The number of promoted electrons in ozone from energy bounds alone

Ozone, O₃, lies in the yz plane, with z pointing from O along the bisector of its two equal bonds. It has O–O′ = 1.25 Å and ∠O′OO′ = 118°. Ĥ is the Coulomb Hamiltonian of 10 electrons (14 more are frozen) in 9 orbitals: 3b₂² 1b₁² 4b₂² 6a₁² 1a₂² of Hartree–Fock (RHF) in cc-pVDZ, and the span of their 4 most occupied MP2 natural virtuals. Its rounded integrals define a finite-basis problem, not the continuum one. Energies are in mEh, with totals counted from E(RHF) = −224.273 Eh. The Fock levels are 3b₂ −802 (73% on O′), 1b₁ −795 (61% on O), 4b₂ −559 (99% on O′), 6a₁ −542 (81% on O′), 1a₂ −483 (100% on O′), 2b₁ 36 (62% on O′), 7a₁ 523 (64% on O′), 5b₂ 594 (55% on O′) and 8a₁ 1141. Percentages are uncertified weights of orbitals on sets of like atoms and, below, of vectors in excitations i → a of the RHF determinant (only the largest are listed).

ψ is the lowest of 1374 ¹A₁ states (in C₂v), and A is the number of promoted electrons, the total occupation of the orbitals that RHF leaves empty. Operators are projected on these states. Enclose ⟨A⟩ in ψ from the concavity of the lowest energy of Ĥ + λA, using a sharp floor under the second level and these trial states, found anew at each λ in fixed orbitals: configuration interaction with at most a given number of unpaired electrons, the seniority. Bounds are rounded outwards. Widths are taken from the printed bounds; other table entries, intermediate steps and diagnostics use unrounded values.

As exceptions, the worked example's bounds on ⟨A⟩, its δ, each λ* and ratios quoted in the text come from the printed numbers. The Ritz bound U is rounded up, and Temple's L down.

The RHF value is 0. A's spectrum lies between A₋ = 0 and A₊ = 8. With ψ as a trial state, the lowest ¹A₁ level of Ĥ + λA obeys E₀(λ) ≤ E₀(0) + λ⟨A⟩. So ⟨A⟩ is enclosed by a Ritz bound U ≥ E₀(0) and Temple's L = E − σ²/(β − E) ≤ E₀(±λ), where E and σ are a trial state's mean energy and spread. β is the second level (at λ = 0, 67% 6a₁² → 2b₁²) rounded down, and is proved by an untimed Cholesky factorization after lifting the lowest state. λ is in mEh.

Seniority 4 (1031 functions) has U = −174.4. At λ = 200, L = −136.71 − 54.668²/(509 + 136.71) ≈ −141.4, so ⟨A⟩ ≥ (−141.4 + 174.4)/200 ≈ 0.16. At λ = −100, L = −207.59 − 64.091²/(−71 + 207.59) ≈ −237.7, so ⟨A⟩ ≤ (−174.4 + 237.7)/100 ≈ 0.64.
λ | E | σ | β | L | ⟨A⟩
−500 | −895.1 | 21.6 | −844 | −904.3 | ≤ 1.46
−200 | −275.4 | 35.0 | −272 | −640.1 | ≤ 2.33
−100 | −207.6 | 64.1 | −71 | −237.7 | ≤ 0.64
−50 | −189.0 | 62.2 | 31 | −206.6 | ≤ 0.65
0 | −174.5 | 60.6 | 133 | −186.5 | –
50 | −162.7 | 59.1 | 234 | −171.5 | ≥ 0.05
100 | −152.7 | 57.6 | 335 | −159.6 | ≥ 0.14
200 | −136.7 | 54.7 | 509 | −141.4 | ≥ 0.16
500 | −105.5 | 47.0 | 865 | −107.8 | ≥ 0.13
1000 | −77.4 | 37.8 | 1402 | −78.4 | ≥ 0.09

Summed over excited states, the uncertified curvature −E₀″(0) is χ = 2×0.305²/395 (46% 1a₂² → 2b₁²) + 2×0.217²/670 (36% 1b₁ → 2b₁) + 2×0.165²/1031 (16% 1b₁² → 2b₁²) + 2×0.153²/1233 (18% 3b₂ 1a₂ → 2b₁ 7a₁) + … ≈ 0.00106. If the uncertainty δ = U − L(0) = 12.1 and χ stayed constant, ±λ would give a width of 2δ/λ + χλ, which is least, 0.32, at λ* = √(24.2/0.00106) ≈ 150. At the two best λ, though, E − L is 4.6 and 30. Of the actual 0.48, rounding aside, about 65% comes from the errors of L, 31% from curvature and the rest from the error of U.

For each trial space, trying round λ in a range set by λ*, the excitation gap and A's spread, and with the width in units of 0.263, the distance from RHF's 0 to the uncertified true 0.263:
trial | dimension | ms each | δ | λ* | best λ tried | lower | upper | width
RHF | 1 | <0.1 | 2300 | 2100 | 1000, −50 | A₋ | A₊ | 30
seniority 0 | 126 | 2 | 640 | 1100 | 1000, −50 | A₋ | A₊ | 30
seniority 2 | 371 | 12 | 520 | 990 | 1000, −500 | A₋ | 2.6 | 9.9
seniority 4 | 1031 | 180 | 12 | 150 | 200, −100 | 0.16 | 0.64 | 1.8
seniority 6 | 1346 | 400 | 3.1 | 76 | 100, −50 | 0.20 | 0.38 | 0.68

From seniority 4 to seniority 6, δ shrinks 3.9-fold and the width 2.7-fold. Every other configuration has A ≥ 1, so the RHF determinant has a weight of at least 0.62 in ψ. The largest changes of occupation from RHF are 1b₁ −0.034, 1a₂ −0.151, 2b₁ +0.186, 7a₁ +0.029 and 5b₂ +0.036 (uncertified).

Varying O–O′, with new orbitals but λ kept near its best value above, seniority 6 gives:
O–O′ | RHF value | β − U | δ | λ | lower | upper
1.25 Å | 0 | 308 | 3.1 | 100, −50 | 0.20 | 0.38
1.50 Å | 0 | 207 | 4.6 | ±50 | 0.41 | 0.79
1.70 Å | 0 | 122 | 3.6 | ±50 | 0.46 | 0.96